Three-index conditions on a few orbitals: the nitrosomethyl anion (H₂CNO⁻), (10e, 9o)

The model geometry is planar Cs, with these bond lengths in Å: C–N 1.31; N–O 1.28; C–H1 1.09; C–H2 1.10. Angles: O–N–C 119°, H1–C–N 119°, H2–C–N 122°. Dihedral: H1–C–N–O 180°. H is the Coulomb Hamiltonian of 10 electrons in the 9 natural orbitals of a ¹A′ CASSCF/cc-pVDZ solution, with 7 inner orbitals (7 a′) kept full. This finite model is defined by its integrals in double precision, and its lower bounds say nothing about the continuum.

Orbitals (Cs labels; main atomic weights):
1 (a′): σ(C–N, C–H1); H1 1s 28%, C 2s 26%, N 2p 23%
2 (a′): σ(C–N, C–H1); C 2p 42%, N 2p 29%
3 (a″): π(N–O); O 2p 49%, N 2p 42%
4 (a′): σ(N–O); O 2p 51%, N 2p 39%
5 (a″): mixed π; C 2p 58%, O 2p 32%
6 (a″): π*(C–N, N–O); N 2p 49%, C 2p 32%
7 (a′): σ*(N–O); O 2p 34%, N 2p 26%, N 2s 20%
8 (a′): σ*(C–N, C–H1); C 2s 35%, N 2p 27%, H1 1s 15%
9 (a′): σ*(C–N, C–H1); C 2p 45%, H1 1s 33%

The determinant Φ with occupations |222220000⟩ lies at −168.2315 hartree. E is H's lowest singlet eigenvalue, in millihartree (mEh) from there, and −E will be called the correlation energy. On which orbitals must T1 and T2′ be imposed to mend the DQG lower bound?

Energy bounds are rounded outwards (lower ones down, upper ones up). The gaps and percentages that follow come from the printed numbers.

⟨H⟩ is linear in the one- and two-electron density matrices (the moments), so its minimum under conditions that every state obeys is a lower bound, here certified in interval arithmetic. The minimizing moments are called the optimum. With annihilators a, occupations n = a†a and their total N, ⟨B†B⟩ ≥ 0 for any linear combination B of monomials aa (D), a†a† (Q) or a†a (G). For aaa (T1) or a†aa (T2), the three-electron terms cancel in ⟨B†B + BB†⟩ ≥ 0. T2′ is ⟨B†B + CC†⟩ ≥ 0, where C is of type a†aa and B adds single annihilators to it. The moments are spin-invariant, and obey the sum rules ⟨X(N − 10)⟩ = ⟨XS_z⟩ = 0 for X = 1 or a†a.

Full CI (2,688 ¹A′ functions) gives a state Ψ with the leading weights |222220000⟩ 0.925, |222202000⟩ 0.020, |221121100⟩ 0.0083, |220222000⟩ 0.0055, |222020200⟩ 0.0054, |112220011⟩ 0.0036 and occupations 1.982, 1.978, 1.973, 1.967, 1.945, 0.081, 0.034, 0.022, 0.018. Ψ proves E ≤ −134.102 and is numerically exact, so a lower bound's gap to that is its own slack. DQG gives E ≥ −148.97 in 0.5 s, a gap of 14.868 mEh, or 11% of the correlation energy.

Restricted to k orbitals, T1 and T2′ are matrices with one row for each operator, or k(2k² − k + 1) spin-adapted rows. The DQG optimum, with (uncertified) occupations 1.979, 1.975, 1.965, 1.963, 1.933, 0.098, 0.039, 0.026, 0.023, violates them by over 10⁻⁵ on 1 of the 36 pairs, 25 of the 84 triples and 102 of the 126 quadruples of orbitals. An eigenvalue is the least value of a condition's mean square over B with coefficients of norm 1. Each line below adds the conditions on one of the most violated sets to DQG, or on all sets of a size at once, as separate matrices.
orbitals | rows | lowest eigenvalue | E ≥ | DQG gap closed
{3,7} | 14 | −0.00064 | −148.97 | 0%
{3,5,6} | 48 | −0.0027 | −148.90 | 0.5%
{5,8,9} | 48 | −0.0025 | −148.92 | 0.3%
{3,5,7} | 48 | −0.0022 | −148.95 | 0.1%
{3,5,6,7} | 116 | −0.0033 | −148.81 | 1.1%
{2,3,5,6} | 116 | −0.0032 | −148.85 | 0.8%
{5,7,8,9} | 116 | −0.0030 | −148.88 | 0.6%
{3,4,5,7} | 116 | −0.0029 | −148.90 | 0.5%
all pairs | 504 | – | −148.97 | 0%
all triples | 4032 | – | −148.60 | 2.5%

Now grow the best of those quadruples, 3 [π(N–O)], 5 [mixed π], 6 [π*(C–N, N–O)] and 7 [σ*(N–O)], by adding each time the orbital that exposes the lowest eigenvalue. The DQG optimum violates T1 on the set. Take B₁ = a₅↓a₅↑a₃↑ and B₂ = a₆↓a₆↑a₃↑ (braces are anticommutators).
rounded mean of | Ψ | DQG
{B₁†, B₁} = n₃↑n₅↑n₅↓ + (1−n₃↑)(1−n₅↑)(1−n₅↓) = 1 − n₃↑ − n₅↑ − n₅↓ + n₃↑n₅↑ + n₃↑n₅↓ + n₅↑n₅↓ | 0.9536 | 0.9478
{B₂†, B₂} = n₃↑n₆↑n₆↓ + (1−n₃↑)(1−n₆↑)(1−n₆↓) | 0.0221 | 0.0222
{B₁†, B₂} = [n₃↑ + (1−n₃↑)]a†₅↑a†₅↓a₆↓a₆↑ = a†₅↑a†₅↓a₆↓a₆↑ | −0.1396 | −0.1506
In the last column the cross term's size exceeds the Cauchy–Schwarz limit √(0.9478×0.0222) = 0.1451. For B = B₁ + 6B₂, ⟨B†B + BB†⟩ = 0.9478 + 36×0.0222 − 12×0.1506 = −0.0602, against 0.0740 in Ψ.
The DQG optimum violates T2′ on the set. Take B₁ = a†₃↓a₆↑a₃↑ and B₂ = a†₅↓a₆↑a₅↑.
rounded mean of | Ψ | DQG
{B₁†, B₁} = n₃↑(1−n₃↓)n₆↑ + (1−n₃↑)n₃↓(1−n₆↑) = n₃↓ − n₃↑n₃↓ + n₃↑n₆↑ − n₃↓n₆↑ | 0.0013 | 0.0011
{B₂†, B₂} = n₅↑(1−n₅↓)n₆↑ + (1−n₅↑)n₅↓(1−n₆↑) | 0.0016 | 0.0009
{B₁†, B₂} = [n₆↑ + (1−n₆↑)]a†₃↑a†₅↓a₅↑a₃↓ = a†₃↑a†₅↓a₅↑a₃↓ | −0.0005 | −0.0017
In the last column the cross term's size exceeds the Cauchy–Schwarz limit √(0.0011×0.0009) = 0.0010. For B = B₁ + B₂, ⟨B†B + BB†⟩ = 0.0011 + 0.0009 − 2×0.0017 = −0.0014, against 0.0019 in Ψ. With 116 rows on {3,5,6,7} (0.5 s), E ≥ −148.81: 1.1% of the DQG gap is closed.

Adding orbital 1, 2, 4, 8 or 9 would expose an eigenvalue of −0.0012, −0.0021, −0.0039, −0.0018 or −0.0011, so 4 [σ(N–O)] is next. The previous optimum violates T1 on the enlarged set. Take B₁ = a₇↑a₅↑a₄↑, B₂ = a₇↑a₄↑a₃↑ and B₃ = a₆↑a₅↑a₃↑.
rounded mean of | Ψ | optimum
{B₁†, B₁} = n₄↑n₅↑n₇↑ + (1−n₄↑)(1−n₅↑)(1−n₇↑) = 1 − n₄↑ − n₅↑ − n₇↑ + n₄↑n₅↑ + n₄↑n₇↑ + n₅↑n₇↑ | 0.003516 | 0.003324
{B₂†, B₂} = n₃↑n₄↑n₇↑ + (1−n₃↑)(1−n₄↑)(1−n₇↑) | 0.003399 | 0.001884
{B₃†, B₃} = n₃↑n₅↑n₆↑ + (1−n₃↑)(1−n₅↑)(1−n₆↑) | 0.001159 | 0.000008
{B₁†, B₂} = −[n₄↑n₇↑ − (1−n₄↑)(1−n₇↑)]a†₅↑a₃↑ = (1 − n₄↑ − n₇↑)a†₅↑a₃↑ | 0.000084 | 0.002039
{B₁†, B₃} = [n₅↑ + (1−n₅↑)]a†₄↑a†₇↑a₆↑a₃↑ = a†₄↑a†₇↑a₆↑a₃↑ | 0.000339 | 0.000004
{B₂†, B₃} = [n₃↑ + (1−n₃↑)]a†₄↑a†₇↑a₆↑a₅↑ = a†₄↑a†₇↑a₆↑a₅↑ | 0.000108 | 0.000166
For B = B₁ − 2B₂ + 7B₃, the last column gives ⟨B†B + BB†⟩ = 0.003324 + 4×0.001884 + 49×0.000008 − 4×0.002039 + 14×0.000004 − 28×0.000166 = −0.001496, against 0.075289 in Ψ.
The previous optimum violates T2′ on the enlarged set. Take B₁ = a†₇↓a₅↑a₃↑, B₂ = a†₄↓a₆↑a₅↑ and B₃ = a†₄↓a₆↑a₃↑.
rounded mean of | Ψ | optimum
{B₁†, B₁} = n₃↑n₅↑(1−n₇↓) + (1−n₃↑)(1−n₅↑)n₇↓ = n₇↓ + n₃↑n₅↑ − n₃↑n₇↓ − n₅↑n₇↓ | 0.94741 | 0.94058
{B₂†, B₂} = (1−n₄↓)n₅↑n₆↑ + n₄↓(1−n₅↑)(1−n₆↑) | 0.00467 | 0.00344
{B₃†, B₃} = n₃↑(1−n₄↓)n₆↑ + (1−n₃↑)n₄↓(1−n₆↑) | 0.00214 | 0.00203
{B₁†, B₂} = [n₅↑ + (1−n₅↑)]a†₃↑a†₄↓a₇↓a₆↑ = a†₃↑a†₄↓a₇↓a₆↑ | 0.05063 | 0.05373
{B₁†, B₃} = [n₃↑ + (1−n₃↑)]a†₄↓a†₅↑a₇↓a₆↑ = a†₄↓a†₅↑a₇↓a₆↑ | −0.02973 | −0.03800
{B₂†, B₃} = [(1−n₄↓)n₆↑ − n₄↓(1−n₆↑)]a†₅↑a₃↑ = −(n₄↓ − n₆↑)a†₅↑a₃↑ | −0.00180 | −0.00121
For B = B₁ − 9B₂ + 8B₃, the last column gives ⟨B†B + BB†⟩ = 0.94058 + 81×0.00344 + 64×0.00203 − 18×0.05373 − 16×0.03800 + 144×0.00121 = −0.05176, against 0.33482 in Ψ. With 230 rows on {3,4,5,6,7} (0.7 s), E ≥ −148.26: 4.8% of the DQG gap is closed.

Adding orbital 1, 2, 8 or 9 would expose an eigenvalue of −0.0023, −0.0036, −0.0044 or −0.0036, so 8 [σ*(C–N, C–H1)] is next. The previous optimum violates T1 on the enlarged set. Take B₁ = a₇↑a₆↑a₃↑ and B₂ = a₈↑a₆↑a₅↑.
rounded mean of | Ψ | optimum
{B₁†, B₁} = n₃↑n₆↑n₇↑ + (1−n₃↑)(1−n₆↑)(1−n₇↑) = 1 − n₃↑ − n₆↑ − n₇↑ + n₃↑n₆↑ + n₃↑n₇↑ + n₆↑n₇↑ | 0.0016 | 0.0022
{B₂†, B₂} = n₅↑n₆↑n₈↑ + (1−n₅↑)(1−n₆↑)(1−n₈↑) | 0.0010 | 0.0002
{B₁†, B₂} = [n₆↑ + (1−n₆↑)]a†₃↑a†₇↑a₈↑a₅↑ = a†₃↑a†₇↑a₈↑a₅↑ | 0.0008 | 0.0020
In the last column the cross term's size exceeds the Cauchy–Schwarz limit √(0.0022×0.0002) = 0.0007. For B = B₁ − B₂, ⟨B†B + BB†⟩ = 0.0022 + 0.0002 − 2×0.0020 = −0.0016, against 0.0010 in Ψ.
The previous optimum violates T2′ on the enlarged set. Take B₁ = a†₇↓a₈↑a₄↑ and B₂ = a†₇↓a₇↑a₄↑.
rounded mean of | Ψ | optimum
{B₁†, B₁} = n₄↑(1−n₇↓)n₈↑ + (1−n₄↑)n₇↓(1−n₈↑) = n₇↓ − n₄↑n₇↓ + n₄↑n₈↑ − n₇↓n₈↑ | 0.0143 | 0.0106
{B₂†, B₂} = n₄↑n₇↑(1−n₇↓) + (1−n₄↑)(1−n₇↑)n₇↓ | 0.0031 | 0.0007
{B₁†, B₂} = [n₄↑(1−n₇↓) − (1−n₄↑)n₇↓]a†₈↑a₇↑ = (n₄↑ − n₇↓)a†₈↑a₇↑ | 0.0053 | 0.0049
In the last column the cross term's size exceeds the Cauchy–Schwarz limit √(0.0106×0.0007) = 0.0027. For B = B₁ − 2B₂, ⟨B†B + BB†⟩ = 0.0106 + 4×0.0007 − 4×0.0049 = −0.0062, against 0.0055 in Ψ. With 402 rows on {3,4,5,6,7,8} (1.0 s), E ≥ −146.90: 14% of the DQG gap is closed.

Adding orbital 1, 2 or 9 would expose an eigenvalue of −0.0042, −0.0047 or −0.0055, so 9 [σ*(C–N, C–H1)] is next. With 644 rows on {3,4,5,6,7,8,9} (1.7 s), E ≥ −145.79: 21% of the DQG gap is closed.

Adding orbital 1 or 2 would expose an eigenvalue of −0.0053 or −0.0067, so 2 [σ(C–N, C–H1)] is next. With 968 rows on {2,3,4,5,6,7,8,9} (4.4 s), E ≥ −142.16: 46% of the DQG gap is closed.

Orbital 1 [σ(C–N, C–H1)] comes last. With 1,386 rows on {1,2,3,4,5,6,7,8,9} (11 s), E ≥ −134.836: 95% of the DQG gap is closed, and 0.734 mEh (0.55% of the correlation energy) is left.